Frustrating spins 1 on a strip of 5 edge-sharing triangles

All 7 sites have spin s = 1. H = Σ J Sᵢ·Sⱼ over 11 bonds:
J = 1 on 1–2, 1–3, 2–4, 3–4, 4–5, 4–6, 5–7, 6–7
J = x on 2–3, 3–5, 5–6
As x rises from 0, bound the first point x* at which the ground state's total spin changes.

Bounds are rounded outwards (lower ones down, upper ones up), and the intercepts and slopes of the states' lines are rounded up. Percentages come from the printed bounds.

Write H = A + xB. For x ≤ 0, Lieb–Mattis applies to the sublattices {1,4,7} and {2,3,5,6}, of spins 3×1 = 3 and 4×1 = 4, so S = 1. Let E be the lowest energy with S = 1, and F that of the other 7 sectors. Certified diagonalization (<0.1 s) gives, at x = 0:
S | multiplets | energy ≥ | slope ⟨B⟩ ≤
0 | 36 | −9.385 | 1.721
1 | 91 | −10.690 | 2.807
2 | 105 | −9.324 | 2.882
3 | 84 | −7.419 | 2.912
4 | 49 | −4.859 | 2.972
The 3 sectors left out have energy ≥ −1.740.

Split B into solvable pieces, with S(…) summing spins:
  0.5 S₃·S(2,5) ≥ −0.5×1×(2 + 1) = −1.5; likewise S₅·S(3,6)
  0.5 S₂·S₃ ≥ −0.5×1×(1 + 1) = −1; likewise S₅·S₆
Pairs in several pieces get their full J: 2×0.5 = 1 on 2–3, 3–5 (and pairs equivalent by symmetry). So B ≥ −2×1.5 − 2×1 = −5. By Weyl, F ≥ −9.385 − 5x while E's state at x = 0 gives E ≤ −10.689 + 2.807x, so x* ≥ 1.304/7.807 ≥ 0.167.

E and F are concave, so they lie above their chords and below their states' lines ⟨A⟩ + x⟨B⟩. The spin holds while one of E's lines is under F's chords, and has changed once one of F's lines is under E's chords. A coarse scan first finds the spin changed at x = 1, so start there.
x = 1: E ≥ −8.655 with line −7.787 − 0.866x, and F ≥ −9.327 (S = 0) with line −8.587 − 0.739x.
  −10.689 + 2.807x minus F's chord is −1.304 at 0 and 1.445 at 1, so x* ≥ 1×1.304/2.749 ≥ 0.47.
  −8.587 − 0.739x minus E's chord is 2.103 at 0 and −0.671 at 1, so x* ≤ 1×2.103/2.774 ≤ 0.76.
x = 0.6: E ≥ −9.073 with line −10.56 + 2.48x, and F ≥ −9.096 (S = 0) with line −8.847 − 0.413x.
  −10.56 + 2.48x minus F's chord is −1.175 at 0 and 0.024 at 0.6, so x* ≥ 0.6×1.175/1.199 ≥ 0.5879.
  −8.847 − 0.413x minus E's chord is 1.843 at 0 and −0.0218 at 0.6, so x* ≤ 0.6×1.843/1.8648 ≤ 0.5930.
x = 0.59: E ≥ −9.0977 with line −10.5684 + 2.4928x, and F ≥ −9.0914 (S = 0) with line −8.8537 − 0.4025x.
  [0, 0.59] is safe: at worst, at 0.59, −9.097 < −9.092.
  −10.5684 + 2.4928x minus F's chord is −0.006248 at 0.59 and 0.02328 at 0.6, so x* ≥ 0.59 + 0.01×0.006248/0.029528 ≥ 0.5921.
  −8.8537 − 0.4025x minus E's chord is 0.006525 at 0.59 and −0.0222 at 0.6, so x* ≤ 0.59 + 0.01×0.006525/0.028725 ≤ 0.5923.

So 0.5921 ≤ x* ≤ 0.5923. The width is 0.034% of the lower end, and Weyl's bound reached 28% of that end. To first order in x, S = 0 would cross at (−9.385 + 10.69)/(2.807 − 1.721) ≈ 1.20. Classical spins start to cant near 0.500. Further diagonalization finds a ground state with S = 0 at x = 0.594 and 1; S = 1 at x = 1.5 and 2; S = 2 at x = 3 and 5; S = 1 at x = 10.